Barta's bound for the XY model on a 12-site fragment of the honeycomb lattice

For 12 spins 1/2, H = Σ (SᵢˣSⱼˣ + SᵢʸSⱼʸ) over 12 bonds: 1–3, 2–4, 3–4, 3–6, 4–7, 5–6, 5–9, 6–10, 7–11, 8–9, 9–12, 10–11. Bound the lowest energy E with total Sᶻ = 0, and the step from E to the lowest energy with Sᶻ = 1.

Bounds are rounded outwards (lower ones down, upper ones up) unless marked “about”, and the stars' minima are rounded down. Errors and the step's range come from the printed bounds.

Rotating the sublattice {1,4,6,9,11} by π about z (Marshall) makes every exchange element −1/2, so E ≥ min Hψ/ψ for any ψ > 0 on the 924 configurations with 6 spins down. If a counts antiparallel bonds, ψ = 1 has Hψ/ψ = −0.5a. As a is at most 11 and averages 12×2×6×6/(12×11) = 72/11, −5.5 ≤ E ≤ −3.272.

Take ψ = tᵃ with t = 1.19. Exchanging an antiparallel bond's spins adds −½t^(the change in a) to the diagonal energy. The worst configuration at each a:
a | configurations | down spins of the worst | Hψ/ψ
11 | 8 | {2,3,5,7,9,10} | −½(2 + t⁻¹ + 4t⁻² + 2t⁻³ + 2t⁻⁴) ≥ −3.925
10 | 22 | {1,2,6,7,9,10} | −½(4 + 2t⁻¹ + 3t⁻² + t⁻³) ≥ −4.197
9 | 68 | {1,4,5,7,9,10} | −½(t + 6 + t⁻¹ + t⁻²) ≥ −4.369
8 | 180 | {1,2,4,5,9,11} | −½(t³ + 5 + t⁻¹ + t⁻²) ≥ −4.116
7 | 196 | {1,2,5,7,9,11} | −½(t³ + 2t² + t + 3) ≥ −4.354
6 | 200 | {3…8} | −½(t³ + 3t² + t + 1) ≥ −4.062
5 | 148 | {2,3,4,6,8,10} | −½(2t³ + 3t²) ≥ −3.810
4 | 72 | {2,4,5,7,8,9} | −½(t⁴ + t³ + 2t²) ≥ −3.262
3 | 28 | {1,3,5,6,8,9} | −½(t⁴ + t³ + t²) ≥ −2.554
2 | 2 | {1,2,3,4,7,11} | −½(t⁴ + t²) ≥ −1.711
So E ≥ −4.369. Raising t worsens the row a = 7, and lowering it a = 9. Numerically, those values of a hold 18% and 22% of the true state's weight.

For comparison, a star of d bonds with Sᶻ = m has its lowest level at −Δ/4 − ½√((d+1)²/4 + (Δ² − 1)m²) if |m| ≤ (d − 1)/2, where Δ = 0 is the zz coupling. Its polarized states, at Δd/4, lie higher. H is the sum of the stars of 1, 2 and 3 bonds around {1,4,6,9,11}, with the minima −2/4, −½√(1.5² − 1×0.5²) and −4/4, so E ≥ −0.5 − 0.708 − 3×1 = −4.208.

The eigenvector certifies −3.72588 ≤ E ≤ −3.72587. Barta's and Rayleigh's bounds, each optimized, with parameters counted after symmetry and errors relative to that upper end:
  tᵃ (1 parameter): −4.368 (17%) and −3.619 (2.9%)
  a factor per bond (11 parameters): −4.066 (9.1%) and −3.651 (2.0%)
  + pairs at distance 2 (26 parameters, 0.1 s): −3.855 (3.5%) and −3.713 (0.35%)
  + all pairs (45 parameters, 0.2 s): −3.789 (1.7%) and −3.7217 (0.11%)
Rayleigh's best t is about 1.276, and at its unrounded value Barta's bound is about −4.8.

With 5 spins down, such functions give [−3.732, −3.6453]. So by them alone the step lies between −3.732 + 3.7217 = −0.0103 and −3.6453 + 3.789 = 0.1437, which doesn't even show its sign. That sector's eigenvector certifies [−3.65068, −3.65067], and the two eigenvectors narrow the difference to [0.07519, 0.07521].